# Turning a rounded numerical certificate into a proof: one empty orbital and three lone pairs of CuCl₂⁻

CuCl₂⁻, linear at the metal. It lies along z. We keep 6 electrons in 4 localized RHF/def2-SVP orbitals, and freeze the other 58. Filled in the mean field: 1 = pz(Cl2), 2 = py(Cl2), 3 = px(Cl2). Empty: 4 = s(Cu). Only the repulsion integrals that round to at least 20 millihartree in size are kept, and the mean field of the others is included in h.

H = Σ h_pq E_pq + ½ Σ (pq|rs) (E_pq E_rs − δ_qr E_ps), where E_pq = a†_p↑ a_q↑ + a†_p↓ a_q↓. It is defined by these rounded integrals, in millihartree, with h_pq = h_qp and (pq|rs) = (qp|rs) = (rs|pq). Any others are zero.
h11 = −2483, h22 = −2485, h33 = −2485, h44 = −1059, h14 = −282
(11|11) = 491, (11|22) = 447, (11|33) = 447, (11|44) = 255, (22|22) = 515, (22|33) = 458, (22|44) = 238, (33|33) = 515, (33|44) = 238, (44|44) = 280
(12|12) = 28, (13|13) = 28, (14|14) = 27, (23|23) = 29
(11|14) = 59, (22|14) = 56, (33|14) = 56

Proved bounds are rounded outwards, and the gaps between them come from the printed numbers. Means, estimates and other approximate numbers below are rounded one at a time, so a list of them can miss its exact total in the last digit, and one that shows as zero may just be small.

Let E be the lowest energy of 6 electrons with total spin 0. A numerical solver can find a sum of squares that nearly equals H − L, but its output is inexact, so it proves nothing as it stands. The aim is to repair it while giving up as little of L as possible. We keep very few digits here, so that the cost of each step shows.

## A trial state

H is small enough to diagonalize numerically, so we use the ground state and its energy to choose a short trial state, allowing up to nine configurations and 30 determinants in all. For an upper bound, mix these configurations, where |2220⟩ means a†_1↑ a†_1↓ a†_2↑ a†_2↓ a†_3↑ a†_3↓ acting on the vacuum, and so on:
φ1 = |2220⟩
φ2 = |0222⟩
The determinant |2220⟩ has the energy −2·2483 − 2·2485 − 2·2485 + 491 + 515 + 515 + 4·447 + 4·447 + 4·458 − 2·28 − 2·28 − 2·29 = −8147. By the Slater–Condon rules, the lower triangle of ⟨φi|H + 8147|φj⟩ is
φ1: 0
φ2: 27, 1077
Take ψ = 50 φ1 − φ2. Then ⟨ψ|H + 8147|ψ⟩ = −1623 and ⟨ψ|ψ⟩ = 2501, so E ≤ −8147 − 1623/2501 ≤ −8147.6.

## The solver's answer

Let e_pqrs = E_pq E_rs − δ_qr E_ps, n_p = E_pp and T_pq = E_pq + E_qp, with numbers in place of subscripts, as in e1123, let N count the electrons, and let S² be the square of their total spin. P_pp = a_p↓ a_p↑ and P_pq = a_q↓ a_p↑ + a_p↓ a_q↑ remove singlet pairs. R_pq = (√2 a_q↑ a_p↑, a_q↓ a_p↑ + a_q↑ a_p↓, √2 a_q↓ a_p↓) removes a triplet pair. S_pq = ½ a_p† σ a_q, with σ the Pauli matrices, is a spin vector. Products of vectors are summed over their components. We give the solver a small penalty, refined over three runs, that favours using fewer operators. The solver says that H − L ≈ Σ G_XY X†Y + Z, with L = −8147.7, where
Z = (N − 6)(−1242 + 211 n1 + 222 n2 + 222 n3 − 26 n4 + 55 T14) − 28 S²
vanishes on the states in question. G should be positive semidefinite, which would make the first part a sum of squares. It has these blocks, shown by their lower triangles.

Block 1:
P11: 0
P22: 0, 0
P33: 0, 0, 0
P44: 7, −1, −1, 291
P14: −1, 0, 0, −32, 4

Block 2:
R14: 117

Block 3:
P11†: 27
P22†: 28, 29
P33†: 28, 29, 29
P44†: 1, 1, 1, 0

Block 4:
R14†: 46

Block 5:
R24†: 28

Block 6:
R34†: 28

Block 7:
n1: 0
E14: −1, 213
n2: 0, 1, 0
n3: 0, 1, 0, 0
E41: 0, 5, 0, 0, 0
n4: 0, −11, 0, 0, 0, 1

Block 8:
S11: 0
S14: −9, 221
S41: 0, −6, 0
S44: −1, 16, 0, 1

## What is wrong with it

First, the identity isn't exact. To find the error ε = H − L − Z − Σ G X†Y, put everything in normal order, using
P_pr†P_qs = e_pqrs + e_psrq, halved for each P with two equal indices
R_pr†R_qs = e_pqrs − e_psrq
E_qp†E_rs = e_pqrs + δ_qr E_ps
S_qp†S_rs = ¾ δ_qr E_ps − ¼ e_pqrs − ½ e_psrq
The adjoints of P and R give the same two-electron terms, along with one-electron terms and constants from their commutators. An operator and its adjoint have the same mean in a real state, so we count them together. For example, here are a few coefficients in H, less those in Z and in each block that has them:
e1114: 118 − 110 + 2 + 2 − 13.5 = −1.5
e1144: 255 − 199 − 4 − 117 − 46 + 110 = −1
e1441: 27 − 28 − 4 + 117 + 46 − 213 + 54.25 = −0.75
e2332: 29 − 28 = 1
e4444: 140 + 5 − 145.5 − 1 + 0.75 = −0.75
Altogether,
ε = −1.3 + 1.5 E14 + E22 + E33 − 0.5 E44 − 1.5 e1114 − e1144 − 0.75 e1441 + e2332 − 0.75 e4444

Second, an optimal G has eigenvalues at zero, and rounding pushes some of them below it. The blocks' lowest eigenvalues, rounded down and checked exactly, are −0.25, 117, −0.06, 46, 28, 28, −0.25 and −0.65.

## The crudest repair

The mean of each E is at most 2 in size, and that of each e at most 4. Adding up the sizes of the coefficients gives ε ≥ −1.3 − 2·4 − 4·5 = −29.3. A block whose lowest eigenvalue is −η is at least −η Σ X†X, and each X†X is at most its largest eigenvalue:
block 1: Σ X†X ≤ 1 + 1 + 1 + 1 + 2 = 6
block 3: Σ X†X ≤ 1 + 1 + 1 + 1 = 4
block 7: Σ X†X ≤ 4 + 2 + 4 + 4 + 2 + 4 = 20
block 8: Σ X†X ≤ 0.75 + 1.5 + 1.5 + 0.75 = 4.5
So E ≥ −8147.7 − 29.3 − 6·0.25 − 4·0.06 − 20·0.25 − 4.5·0.65 = −8186.665.

## Using the number of pairs

That allows every term of ε to be as bad as the limits of 2 and 4 permit, all at once, although its mean in ψ is only about 0.7. A better way is to treat ε like a Hamiltonian. For a fixed number of particles it is a constant plus a sum over pairs, with its one-particle part shared among each particle's partners. So it is at least that constant, plus the number of singlet pairs times the lowest singlet eigenvalue of that two-particle matrix, and the same for triplets. Here the electrons form 6 singlet and 9 triplet pairs, and the 2 holes 1 and 0. With the eigenvalues rounded down,
by electrons, ε ≥ −1.3 − 6·2.26 − 9·0.6 = −20.26
by holes, ε ≥ −4.3

The same method applies to the sum of the terms −η Σ X†X, whose mean in ψ is about −5.3. By electrons, it is at least −0.24 − 6·0.89 − 9·0.33 = −8.55. By holes, it is at least −5.5 + 0.02 = −5.48. So E ≥ −8147.7 − 4.3 − 5.48 = −8157.48.

## Letting the pair blocks absorb the errors

An error only matters in the directions where G is nearly zero. Elsewhere G can absorb it for nothing. The blocks of P and R are themselves a two-particle matrix for electrons, and those of their adjoints are one for holes. So add ε, and the terms −η Σ X†X of all the other blocks, to one of these before taking its lowest eigenvalues.
With blocks 1 and 2, by electrons, the sum is at least −1.54 − 6·1.85 − 9·0.68 = −18.76.
With blocks 3, 4, 5 and 6, by holes, the sum is at least −9.8 + 1.25 = −8.55.
So E ≥ −8147.7 − 8.55 = −8156.25.
We try the remaining repairs only by holes.

## Raising only the cheap diagonal entries

Adding η to every diagonal entry of a block costs η times the mean of Σ X†X. It may be cheaper to raise only the entries that its negative directions need, and among those to prefer an X†X with a small mean in ψ.
In block 1 the means are about 1.00, 1.00, 1.00, 0.00 and 0.00. Adding 0.3 for P11, 0.1 for P22, 0.1 for P33 and 0.6 for P14 makes it positive.
In block 7 the means are about 4.00, 0.00, 4.00, 4.00, 2.00 and 0.00. Adding 0.1 for n1, 0.1 for n2, 0.1 for n3, 0.3 for E41 and 1.4 for n4 makes it positive.
In block 8 the means are about 0.00, 0.00, 1.50 and 0.00. Adding 0.9 for S11, 0.4 for S41 and 1.3 for S44 makes it positive.
With these in place of the terms in η, the sum by holes is at least −12.8 + 0.5 = −12.3. So E ≥ −8147.7 − 12.3 = −8160.

## Writing out the squares instead

Another way to make a block positive is to write it as explicit squares. Complete the square on its largest diagonal entry, round the coefficients, and repeat until only rounding errors are left. Squares are positive however they are rounded, and what is left of the block joins ε.
block 1: 291|P44 + 0.02 P11 − 0.11 P14|²
block 7: 213|E14 + 0.02 E41 − 0.05 n4|²
block 8: 221|S14 − 0.04 S11 − 0.03 S41 + 0.07 S44|²
With no terms in η, the sum by holes is then at least −1.5886 − 2.78 = −4.3686. So E ≥ −8147.7 − 4.3686 = −8152.0686.

## What each repair costs

| repair | loss from L, in millihartree |
| --- | --- |
| adding up the sizes | 39.0 |
| counting pairs | 9.78 |
| absorbing the errors | 8.55 |
| raising only the cheap entries | 12.3 |
| writing out the squares | 4.37 |

## Result

So, rounding outwards, −8152.1 ≤ E ≤ −8147.6 is proved for this Hamiltonian. The window is 4.5 millihartree wide. Diagonalizing in floating point gives E ≈ −8147.7, which isn't part of the proof.

# The same method for one empty orbital and three lone pairs of CuCl₂⁻ with its Cu–Cl2 and Cu–Cl3 bonds stretched to 2.80 Å

CuCl₂⁻, linear at the metal, with its Cu–Cl2 and Cu–Cl3 bonds stretched from 2.13 to 2.80 Å. It lies along z. We keep 6 electrons in 4 localized RHF/def2-SVP orbitals, and freeze the other 58. Filled in the mean field: 1 = pz(Cl2), 2 = py(Cl2), 3 = px(Cl2). Empty: 4 = s(Cu). Only the repulsion integrals that round to at least 20 millihartree in size are kept, and the mean field of the others is included in h.

H = Σ h_pq E_pq + ½ Σ (pq|rs) (E_pq E_rs − δ_qr E_ps), where E_pq = a†_p↑ a_q↑ + a†_p↓ a_q↓. It is defined by these rounded integrals, in millihartree, with h_pq = h_qp and (pq|rs) = (qp|rs) = (rs|pq). Any others are zero.
h11 = −2390, h22 = −2463, h33 = −2463, h44 = −969, h14 = −324
(11|11) = 475, (11|22) = 439, (11|33) = 439, (11|44) = 216, (22|22) = 518, (22|33) = 460, (22|44) = 196, (33|33) = 518, (33|44) = 196, (44|44) = 268
(12|12) = 27, (13|13) = 27, (14|14) = 28, (23|23) = 29
(11|14) = 65, (22|14) = 65, (33|14) = 65

Let E be the lowest energy of 6 electrons with total spin 0.

## A trial state

H is small enough to diagonalize numerically, so we use the ground state and its energy to choose a short trial state, allowing up to nine configurations and 30 determinants in all. For an upper bound, mix these configurations, where |2220⟩ means a†_1↑ a†_1↓ a†_2↑ a†_2↓ a†_3↑ a†_3↓ acting on the vacuum, and so on:
φ1 = |2220⟩
φ2 = |0222⟩
The determinant |2220⟩ has the energy −2·2390 − 2·2463 − 2·2463 + 475 + 518 + 518 + 4·439 + 4·439 + 4·460 − 2·27 − 2·27 − 2·29 = −7935. By the Slater–Condon rules, the lower triangle of ⟨φi|H + 7935|φj⟩ is
φ1: 0
φ2: 28, 799
Take ψ = 50 φ1 − 2 φ2. Then ⟨ψ|H + 7935|ψ⟩ = −2404 and ⟨ψ|ψ⟩ = 2504, so E ≤ −7935 − 2404/2504 ≤ −7935.9.

## The solver's answer

The solver says that H − L ≈ Σ G_XY X†Y + Z, with L = −7936.1, where
Z = (N − 6)(−1216 + 201 n1 + 224 n2 + 224 n3 − 69 n4 + 64 T14) − 27 S²
vanishes on the states in question. G should be positive semidefinite, which would make the first part a sum of squares. It has these blocks, shown by their lower triangles.

Block 1:
P11: 0
P22: 0, 0
P33: 0, 0, 0
P44: 12, −1, −1, 366
P14: −2, 0, 0, −51, 7

Block 2:
R14: 72

Block 3:
P11†: 32
P22†: 27, 27
P33†: 27, 27, 27
P44†: 1, 1, 1, 0

Block 4:
R14†: 39

Block 5:
R24†: 27

Block 6:
R34†: 27

Block 7:
E14: 128
n2: 1, 1
n3: 1, −1, 1
E41: 5, 0, 0, 0
n4: −6, 0, 0, 0, 0

Block 8:
E23: 1
E32: 1, 1

Block 9:
S11: 0
S14: −4, 97
S41: 0, −3, 0
S44: 0, 9, 0, 1

## What is wrong with it

First, the identity isn't exact.
For example, here are a few coefficients in H, less those in Z and in each block that has them:
e1144: 216 − 145.5 − 7 − 72 − 39 + 48.5 = 1
e1441: 28 − 27 − 7 + 72 + 39 − 128 + 24.25 = 1.25
e2222: 259 − 244.25 − 13.5 − 1 = 0.25
e3333: 259 − 244.25 − 13.5 − 1 = 0.25
e4444: 134 + 48.75 − 183 + 0.75 = 0.5
Altogether,
ε = −3.9 + 0.25 E11 − 2 E14 − 0.75 E22 − 0.75 E33 − 0.25 E44 + 0.25 e1111 + 0.5 e1122 + 0.5 e1133 + e1144 + 0.5 e1414 + 1.25 e1441 − 0.5 e1444 + 0.25 e2222 + 0.5 e2233 + 0.5 e2244 + 0.25 e3333 + 0.5 e3344 + 0.5 e4444

Second, an optimal G has eigenvalues at zero, and rounding pushes some of them below it. The blocks' lowest eigenvalues, rounded down and checked exactly, are −0.62, 72, −0.04, 39, 27, 27, −0.5, 0 and −0.56.

## The crudest repair

Adding up the sizes of the coefficients gives ε ≥ −3.9 − 2·4 − 4·7 = −39.9. A block whose lowest eigenvalue is −η is at least −η Σ X†X, and each X†X is at most its largest eigenvalue:
block 1: Σ X†X ≤ 1 + 1 + 1 + 1 + 2 = 6
block 3: Σ X†X ≤ 1 + 1 + 1 + 1 = 4
block 7: Σ X†X ≤ 2 + 4 + 4 + 2 + 4 = 16
block 9: Σ X†X ≤ 0.75 + 1.5 + 1.5 + 0.75 = 4.5
So E ≥ −7936.1 − 39.9 − 6·0.62 − 4·0.04 − 16·0.5 − 4.5·0.56 = −7990.4.

## Using the number of pairs

That allows every term of ε to be as bad as the limits of 2 and 4 permit, all at once, although its mean in ψ is only about 1.1. A better way is to treat ε like a Hamiltonian. Here the electrons form 6 singlet and 9 triplet pairs, and the 2 holes 1 and 0. With the eigenvalues rounded down,
by electrons, ε ≥ −3.9 + 6·0.14 − 9·0.25 = −5.31
by holes, ε ≥ 7.1 − 7.69 = −0.59

The same method applies to the sum of the terms −η Σ X†X, whose mean in ψ is about −7.7. By electrons, it is at least −0.16 − 6·2.02 − 9·0.46 = −16.42. By holes, it is at least −9.72 − 0.1 = −9.82. So E ≥ −7936.1 − 0.59 − 9.82 = −7946.51.

## Letting the pair blocks absorb the errors

The blocks of P and R are themselves a two-particle matrix for electrons, and those of their adjoints are one for holes. So add ε, and the terms −η Σ X†X of all the other blocks, to one of these before taking its lowest eigenvalues.
With blocks 1 and 2, by electrons, the sum is at least −4.06 − 6·1.07 − 9·0.28 = −13.
With blocks 3, 4, 5 and 6, by holes, the sum is at least −2.62 − 6.12 = −8.74.
So E ≥ −7936.1 − 8.74 = −7944.84.
We try the remaining repairs only by holes.

## Raising only the cheap diagonal entries

In block 1 the means are about 1.00, 1.00, 1.00, 0.00 and 0.00. Adding 0.5 for P11, 0.1 for P22, 0.1 for P33 and 1.6 for P14 makes it positive.
In block 7 the means are about 0.00, 4.00, 4.00, 2.00 and 0.01. Adding 0.1 for n2, 0.1 for n3, 0.4 for E41 and 1.7 for n4 makes it positive.
In block 9 the means are about 0.00, 0.00, 1.50 and 0.00. Adding 1 for S11, 0.3 for S41 and 1.2 for S44 makes it positive.
With these in place of the terms in η, the sum by holes is at least −4.4 − 4.5 = −8.9. So E ≥ −7936.1 − 8.9 = −7945.

## Writing out the squares instead

block 1: 366|P44 + 0.03 P11 − 0.14 P14|²
block 7: 128|E14 + 0.01 n2 + 0.01 n3 + 0.04 E41 − 0.05 n4|²
block 9: 97|S14 − 0.04 S11 − 0.03 S41 + 0.09 S44|²
With no terms in η, the sum by holes is then at least 5.9626 − 8.64 = −2.6774. So E ≥ −7936.1 − 2.6774 = −7938.7774.

## What each repair costs

| repair | loss from L, in millihartree |
| --- | --- |
| adding up the sizes | 54.3 |
| counting pairs | 10.4 |
| absorbing the errors | 8.74 |
| raising only the cheap entries | 8.90 |
| writing out the squares | 2.68 |

## Result

So, rounding outwards, −7938.8 ≤ E ≤ −7935.9 is proved for this Hamiltonian. The window is 2.9 millihartree wide. Diagonalizing in floating point gives E ≈ −7936.1, which isn't part of the proof.

# The same method for one C–C σ bond and one lone pair of the molecule CC(C)F

The molecule C₃H₇F (SMILES CC(C)F, with its heavy atoms numbered from the left). Bond lengths in Å: C2–C3 1.52. We keep 4 electrons in 3 localized RHF/6-31G* orbitals, and freeze the other 30. Filled in the mean field: 1 = σ(C2–C3), 2 = p(F). Empty: 3 = σ*(C2–C3).

H = Σ h_pq E_pq + ½ Σ (pq|rs) (E_pq E_rs − δ_qr E_ps), where E_pq = a†_p↑ a_q↑ + a†_p↓ a_q↓. It is defined by these rounded integrals, in units of 10 millihartree, with h_pq = h_qp and (pq|rs) = (qp|rs) = (rs|pq). Any others are zero.
h11 = −204, h22 = −209, h33 = −108, h12 = −5, h13 = −10, h23 = 2
(11|11) = 72, (11|22) = 29, (11|33) = 64, (22|22) = 89, (22|33) = 30, (33|33) = 62
(13|13) = 15, (23|23) = 1
(11|12) = −1, (11|13) = 1, (11|23) = 2, (22|12) = 1, (22|13) = 4, (22|23) = −5, (33|12) = −1, (33|13) = 1, (33|23) = 2
(12|13) = 1

Let E be the lowest energy of 4 electrons with total spin 0.

## A trial state

H is small enough to diagonalize numerically, so we use the ground state and its energy to choose a short trial state, allowing up to nine configurations and 30 determinants in all. For an upper bound, mix these configurations, where |220⟩ means a†_1↑ a†_1↓ a†_2↑ a†_2↓ acting on the vacuum, and so on:
φ1 = |220⟩
φ2 = |022⟩
The determinant |220⟩ has the energy −2·204 − 2·209 + 72 + 89 + 4·29 = −549. By the Slater–Condon rules, the lower triangle of ⟨φi|H + 549|φj⟩ is
φ1: 0
φ2: 15, 184
Take ψ = 50 φ1 − 4 φ2. Then ⟨ψ|H + 549|ψ⟩ = −3056 and ⟨ψ|ψ⟩ = 2516, so E ≤ −549 − 3056/2516 ≤ −550.21.

## The solver's answer

Here we let the solver use only one-electron operators and the adjoints of the P and R. The solver says that H − L ≈ Σ G_XY X†Y + Z, with L = −550.24, where
Z = (N − 4)(−108.8 + 51.5 n1 + 2 n2 + 45.7 n3 + 1.8 T12 + 2.7 T13 − 1.6 T23) + 23.6 S²
vanishes on the states in question. G should be positive semidefinite, which would make the first part a sum of squares. It has these blocks, shown by their lower triangles.

Block 1:
P11†: 0.1
P22†: 3.1, 114.9
P33†: 0, 0.8, 0
P12†: 0, −0.8, 0, 0
P13†: 0, 0.4, 0, 0, 0

Block 2:
n1: 2.8
E12: −0.3, 0.1
E13: −1.7, 0.6, 51.9
E21: 0.2, −1.1, 4.6, 27.1
n2: −2.8, 0.3, 1.2, −0.2, 2.8
E23: 3.4, −0.4, 1, 0.1, −3.4, 24.7
E31: −0.1, 0, 4.2, 0.4, 0.1, 0, 0.3
E32: 0, 0, −0.1, 0, 0, 0.1, 0, 0
n3: 2.9, −0.3, −1.1, −0.8, −2.9, 3.6, −0.1, 0, 3

Block 3:
S11: 0.9
S12: 0.1, 0
S13: −0.1, 0.2, 54
S21: 3.4, 0.6, 4.9, 14
S22: 0.1, 0, 0.1, 0.2, 0
S23: −0.1, 0, 3.4, 0.1, 0, 0.2
S31: 0, 0, −4.4, −0.4, 0, −0.3, 0.4
S32: 0, 0, 0.1, 0, 0, 0, 0, 0
S33: 0.1, 0, 0.8, 0.4, 0, 0, −0.1, 0, 0

## What is wrong with it

First, the identity isn't exact.
For example, here are a few coefficients in H, less those in Z and in each block that has them:
e1113: 2 − 5.4 + 3.6 − 0.15 = 0.05
e1123: 4 + 3.2 − 6.8 − 0.25 = 0.15
e1133: 64 − 85.4 − 5.8 + 27.25 = 0.05
e1222: 2 − 3.6 + 1.6 − 0.2 + 0.3 = 0.1
e1322: 8 − 5.4 − 2.6 + 0.15 = 0.15
Altogether,
ε = 0.04 + 0.025 E11 − 0.25 E12 − 0.25 E13 + 0.1 E22 − 0.3 E23 − 0.05 E33 + 0.025 e1111 − 0.15 e1112 + 0.05 e1113 − 0.05 e1122 + 0.15 e1123 + 0.05 e1133 + 0.15 e1213 + 0.1 e1222 − 0.05 e1223 − 0.2 e1231 + 0.2 e1233 + 0.15 e1322 − 0.1 e1323 + 0.1 e1331 + 0.1 e1332 + 0.05 e1333 − 0.05 e2222 − 0.05 e2332

Second, an optimal G has eigenvalues at zero, and rounding pushes some of them below it. The blocks' lowest eigenvalues, rounded down and checked exactly, are −0.034, −0.096 and −0.086.

## The crudest repair

Adding up the sizes of the coefficients gives ε ≥ 0.04 − 2·0.975 − 4·1.775 = −9.01. A block whose lowest eigenvalue is −η is at least −η Σ X†X, and each X†X is at most its largest eigenvalue:
block 1: Σ X†X ≤ 1 + 1 + 1 + 2 + 2 = 7
block 2: Σ X†X ≤ 4 + 2 + 2 + 2 + 4 + 2 + 2 + 2 + 4 = 24
block 3: Σ X†X ≤ 0.75 + 1.5 + 1.5 + 1.5 + 0.75 + 1.5 + 1.5 + 1.5 + 0.75 = 11.25
So E ≥ −550.24 − 9.01 − 7·0.034 − 24·0.096 − 11.25·0.086 = −562.7595.

## Using the number of pairs

That allows every term of ε to be as bad as the limits of 2 and 4 permit, all at once, although its mean in ψ is only about 0.04. A better way is to treat ε like a Hamiltonian. Here the electrons form 3 singlet and 3 triplet pairs, and the 2 holes 1 and 0. With the eigenvalues rounded down,
by electrons, ε ≥ 0.04 − 3·0.229 − 3·0.17 = −1.157
by holes, ε ≥ 0.04 − 0.254 = −0.214

The same method applies to the sum of the terms −η Σ X†X, whose mean in ψ is about −1.44. By electrons, it is at least −0.238 − 3·0.396 − 3·0.041 = −1.549. By holes, it is at least −1.152 − 0.326 = −1.478. So E ≥ −550.24 − 0.214 − 1.478 = −551.932.

## Letting the pair blocks absorb the errors

The blocks of P and R are themselves a two-particle matrix for electrons, and those of their adjoints are one for holes. So add ε, and the terms −η Σ X†X of all the other blocks, to one of these before taking its lowest eigenvalues.
With block 1, by holes, the sum is at least −1.112 − 0.454 = −1.566.
So E ≥ −550.24 − 1.566 = −551.806.

## Raising only the cheap diagonal entries

In block 2 the means are about 3.97, 0.01, 0.01, 0.00, 4.00, 0.00, 1.99, 1.99 and 0.03. Adding 0.04 for n1, 0.24 for E12, 0.13 for E31, 0.02 for E32 and 0.12 for n3 makes it positive.
In block 3 the means are about 0.00, 0.01, 0.01, 0.00, 0.00, 0.00, 1.49, 1.49 and 0.00. Adding 0.11 for S11, 0.06 for S12, 0.06 for S22, 0.13 for S23, 0.01 for S32 and 0.13 for S33 makes it positive.
With these in place of the terms in η, the sum by holes is at least −0.6 − 0.644 = −1.244. So E ≥ −550.24 − 1.244 = −551.484.

## Writing out the squares instead

block 2: 51.9|E13 − 0.03 n1 + 0.01 E12 + 0.09 E21 + 0.02 n2 + 0.02 E23 + 0.08 E31 − 0.02 n3|² + 26.7|E21 + 0.01 n1 − 0.04 E12 − 0.01 n2 − 0.03 n3|² + 24.7|E23 + 0.14 n1 − 0.02 E12 − 0.14 n2 + 0.15 n3|² + 2.4|n3 + 0.98 n1 − 0.1 E12 − 0.99 n2 − 0.01 E31|²
block 3: 54|S13 + 0.09 S21 + 0.06 S23 − 0.08 S31 + 0.01 S33|² + 13.6|S21 + 0.25 S11 + 0.04 S12 + 0.01 S22 − 0.01 S23 + 0.03 S33|²
With no terms in η, the sum by holes is then at least 0.12508 − 0.575 = −0.44992. So E ≥ −550.24 − 0.44992 = −550.68992.

## What each repair costs

| repair | loss from L, in millihartree |
| --- | --- |
| adding up the sizes | 125 |
| counting pairs | 16.9 |
| absorbing the errors | 15.7 |
| raising only the cheap entries | 12.4 |
| writing out the squares | 4.50 |

## Result

So, rounding outwards, −550.69 ≤ E ≤ −550.21 is proved for this Hamiltonian. The window is 0.48 wide (about 4.8 millihartree). Diagonalizing in floating point gives E ≈ −550.24, which isn't part of the proof.